Lehmann's bounds on two ¹A₁g levels of LiH₆⁷⁺ (centred octahedron, R = 1.5 bohr)

Two electrons move in the continuum around fixed nuclei: H(1) and H(2) are the poles of a regular octahedron and H(3), H(4), H(5) and H(6) go round its equator, all at a distance R from Li at its centre, where R = 1.5. In atomic units Ĥ = h₁ + h₂ + 1/r₁₂, with h = −∇²/2 − 3/r_Li − 1/r_H(1) − 1/r_H(2) − 1/r_H(3) − 1/r_H(4) − 1/r_H(5) − 1/r_H(6). Energies omit the nuclear repulsion, 6·3/1.5 + 12·1/2.1213 + 3·1/3 ≈ 18.657. The point group is Oh, with Li at (0, 0, 0) and H(1) at (0, 1.50, 0) and the others placed by symmetry. In the sector ¹A₁g (totally symmetric), the levels are E₀ ≤ E₁ ≤ …, with each multiplet counted once. Enclose the lowest few together.

Energy bounds are rounded outwards (lower ones and ρ down, upper ones up), and certified gaps are rounded up. The height above E₀ and its percentage come from the printed bounds.

The states of h below −1.94 are counted by the eigenvalues above 1 of its Birman–Schwinger kernel. Expanding that in 1995 Sturmians, with a bound on the rest, shows that eigenvalue number 27 is at most 0.972, so there are only 26: 3×a₁g + 3×t₁u + 2×eg + 2×t₂g + t₂u + a₂u. Gaussian orbitals |i⟩ approximate those, and t₁u + 2×a₁g + eg + t₂g more, marked °, allow for correlation. Bounds on their residuals prove h ≥ Σ eᵢ|i⟩⟨i| − 1.94(1 − P), where P projects on all 36. These are the main ones used below, with their radius about the centre of charge, their mean inverse distance from each kind of centre (which shows where they sit) and their e:

orbital | √⟨r²⟩ | ⟨1/r_Li⟩ | ⟨1/r_H(1)⟩ | e
1a₁g | 0.575 | 3.00 | 0.67 | −8.501
1t₁u | 1.33 | 0.94 | 0.66 | −4.880
2a₁g | 1.54 | 1.11 | 0.64 | −4.649
3a₁g | 2.7 | 0.65 | 0.42 | −2.630
4a₁g° | 1.5 | 1.29 | 0.82 | −1.428
5a₁g° | 1.9 | 2.23 | 0.60 | −1.281

Without repulsion a configuration has its bare energy, the sum of its e. A state with an electron outside P is only known to lie above −8.501 − 1.94 = −10.441, a ceiling on every bound from these orbitals. Bazley's projection restores part of the repulsion: by Cauchy–Schwarz, 1/r₁₂ is at least the operator that is (Q r₁₂ Q)⁻¹ on a set Q of configurations and 0 elsewhere, so that replacement lowers every level.

Alone in Q, a configuration is lifted by 1/⟨r₁₂⟩, which is less than its true ⟨1/r₁₂⟩, while the others stay at their bare energies. The lowest few are:

sector | configuration | bare | ⟨r₁₂⟩ | bare + 1/⟨r₁₂⟩ | ⟨1/r₁₂⟩
¹A₁g | (1a₁g)² | −8.501 − 8.501 = −17.002 | 0.7270 | −15.63 | 1.88
¹A₁g | 1a₁g 2a₁g | −8.501 − 4.649 = −13.150 | 1.507 | −12.49 | 0.986
¹A₁g | 1a₁g 3a₁g | −8.501 − 2.630 = −11.131 | 2.560 | −10.74 | 0.582
¹A₁g | 1a₁g 4a₁g° | −8.501 − 1.428 = −9.929 | 1.497 | −9.26 | 0.986
¹A₁g | 1a₁g 5a₁g° | −8.501 − 1.281 = −9.782 | 1.657 | −9.18 | 1.30
¹A₁g | (1t₁u)² | −4.880 − 4.880 = −9.760 | 1.678 | −9.16 | 0.874
¹A₁g | (2a₁g)² | −4.649 − 4.649 = −9.298 | 2.025 | −8.80 | 0.631

That projection supplies a ρ ≤ Eₙ. Take the lowest n Ritz functions ψ of K correlated Gaussians, with upper bounds λ and residuals r = (Ĥ − λ)ψ. If their matrix of (Ĥ − x)(Ĥ − ρ) has k negative eigenvalues, then at least k levels lie between x and ρ, so Eₙ₋ₖ > x. That is Lehmann's bound. Even with half its kinetic energy, h is certified to stay above −15.1. So with T the electrons' kinetic energy and any s > 0, Ĥ + c ≥ (T + s)/2 for c = 30.2 + s/2. Dividing the product by Ĥ + c gives a weighted bound, in which (ρ + c)μ takes the place of ‖r‖² when x is near λ, for a certified μ ≥ 2⟨r|(T + s)⁻¹|r⟩. For comparison, "one by one" estimates the gap from applying that to single functions from the top down, each taking as its ρ the better of the result for the level above and Bazley's bound on it.

¹A₁g has 5·6/2 (a₁g⊗a₁g) + 4·5/2 (t₁u⊗t₁u) + 3·4/2 (eg⊗eg) + 3·4/2 (t₂g⊗t₂g) + 1·2/2 (t₂u⊗t₂u) + 1·2/2 (a₂u⊗a₂u) = 39 configurations. With Q made from the lowest orbitals:

orbitals | size of Q | E₀ ≥ | E₁ ≥ | E₂ ≥
1 | 1 | −15.627 | −13.150 | −11.131
4 | 2 | −15.613 | −13.150 | −11.131
5 | 4 | −15.546 | −12.406 | −11.131
7 | 5 | −15.546 | −12.406 | −11.131
13 | 8 | −15.534 | −12.404 | −11.131
20 | 15 | −15.518 | −12.365 | −10.696
26 | 20 | −15.517 | −12.365 | −10.695
30 | 28 | −15.470 | −12.342 | −10.682
36 | 39 | −15.418 | −12.284 | −10.628

Take n = 2, ρ = −10.628, s = 10 and c = 35.2. In brackets is each Ritz value's gap to its weighted lower bound, with both rounded outwards:

K | λ₀ | λ₁ | seconds
2 | −14.609 (11.674) | −11.285 (7.962) | 0.8
4 | −15.116 (2.245) | −11.993 (4.398) | 2.3
8 | −15.236 (0.363) | −12.161 (1.424) | 6.2
16 | −15.267 (0.061) | −12.203 (0.248) | 19
32 | −15.2722 (0.0062) | −12.211 (0.033) | 64

At K = 32, the certified gaps compare with the estimates from the matrix's diagonal alone:

level | ‖r‖²/(ρ − λ) | unweighted gap | μ(ρ + c)/(ρ − λ) | weighted gap | one by one
E₀ | 4.31/4.6442 ≈ 0.93 | 1.1 | 0.00114·24.572/4.6442 ≈ 0.0060 | 0.0062 | 0.0086
E₁ | 4.63/1.583 ≈ 2.9 | 2.8 | 0.00204·24.572/1.583 ≈ 0.032 | 0.033 | 0.032

level | leading configurations (uncertified) | best enclosure | height above E₀
E₀ | (1a₁g)² 97% | [−15.2784, −15.2722] | —
E₁ | 1a₁g 2a₁g 94% | [−12.244, −12.211] | [3.0282, 3.0674] (±0.64%)